Delsarte–Yudin bounds for 75 pure states on ℂP⁴ with the Yukawa repulsion exp(−2r)/r

N = 75 pure states of a system with 5 levels act as classical particles. Unit vectors x and y have the distance r = √(1 − |⟨x,y⟩|²). The energy E sums exp(−2r)/r over all 2775 pairs, and E₀ is its minimum.

Bounds are rounded outwards (lower ones down, upper ones up). Gaps come from the printed bounds.

Write exp(−2r)/r as f(t), with t = |⟨x,y⟩|². The zonal polynomials of ℂP⁴ are P₁ = (5t − 1)/4, P₂ = (21t² − 12t + 1)/10, P₃ = (84t³ − 84t² + 21t − 1)/20, P₄ = (330t⁴ − 480t³ + 216t² − 32t + 1)/35, … By the addition theorem, each structure factor S_k = 1 + (2/75) Σ_pairs P_k(t) is a sum of squares. For h = Σ c_k P_k,
E = 2812.5 c₀ − 37.5 h(1) + Σ_pairs (f − h) + 37.5 Σ_(k≥1) c_k S_k,
so E₀ ≥ 2812.5 c₀ − 37.5 h(1) if h ≤ f and c₁, c₂, … ≥ 0.

Where should h touch f? The uniform moments are ⟨t^j⟩ = 1/5, 1/15, 1/35, … If S₁ to S_m vanished, a particle's 74 partners would have Σ t^j = 75⟨t^j⟩ − 1 = 14, 4, 8/7, … up to j = m. Rule m, the Gauss or Radau quadrature for these sums, puts w partners at each root t of a polynomial. As f's derivatives are nonnegative, its Hermite interpolant there is an h ≤ f. Each has c_k ≥ 0, and proves E₀ ≥ 37.5 Σ w f. The last column is the rule's own 1 + Σ w P_(m+1)(t), which no real configuration can make negative. All entries are calculated from the unrounded t and w.
m | polynomial | t (w) | f(t) | lower bound | S_(m+1)
1 | 37t − 7 | 7/37 (74) | 0.1834 | 508.9 | −2.8
2 | t(7t − 2) | 0 (25), 2/7 (49) | 0.1353, 0.2183 | 527.92 | 0
The rule for m = 3 is the same. Rule 2 has S₄ = 2.4, S₅ = 0.17, S₆ = 1.2, S₇ = 0.98, S₈ = 1.1, and nothing negative up to k = 14, so by duality those degrees add nothing.

For an explicit h of degree 2, round the nodes to 0, 0.3, 0.3 (doubled where h is tangent). Calculated unrounded and shown to 5 decimals, f's divided differences are
order 0: 0.13534, 0.22425, 0.22425
order 1: 0.29639, 0.42821
order 2: 0.43941
h = 0.13534 + 0.29639t + 0.43941t(t − 0.3)
= 0.13534 + 0.16457t + 0.43941t²
= 0.19754 + 0.33253 P₁ + 0.20924 P₂.
Here f − h = t(t − 0.3)² f⁽³⁾(ξ)/6 ≥ 0, h(1) = 0.73931 and E₀ ≥ 527.8.

The best of 782 numerical descents has, numerically, 31 kinds of site, with t from 0 to 0.415. Its verified energy gives 527.92 ≤ E₀ ≤ 529.19. Random positions average 566.16, so the correlation energy (the amount that the upper bound saves) is 36.97. Relative to the correlation energy, the gap is 55% at degree 1 and 3.4% at 2.

Of the remaining gap of 1.27, Σ (f − h) supplies 87.9% (all shares are uncertified, and from unrounded values). Here the trial's pairs are assigned to the relaxed optimum's nearest shell in t:
r | partners, relaxed | partners, trial | share of gap
0.845 | 49.0 | 47.81 | 59.9%
1.000 | 25.0 | 26.19 | 28.0%
The S_k supply 12.1%. Forbidding P_k at degree 2 adds the last column to the relative gap. A 0 means zero within the solvers' tolerance.
k | c_k | relaxed S_k | trial S_k | share of gap | loss
1 | 0.329 | 0 | 0.00036 | 0.4% | 412%
2 | 0.201 | 0 | 0.020 | 11.7% | 51%

No slack term can exceed the gap, so a ground state has every r ≥ 0.29 (by interval bounds on the last f − h; the trial's least is 0.765) and S₁ ≤ 1.27/(37.5c₁) ≤ 0.11.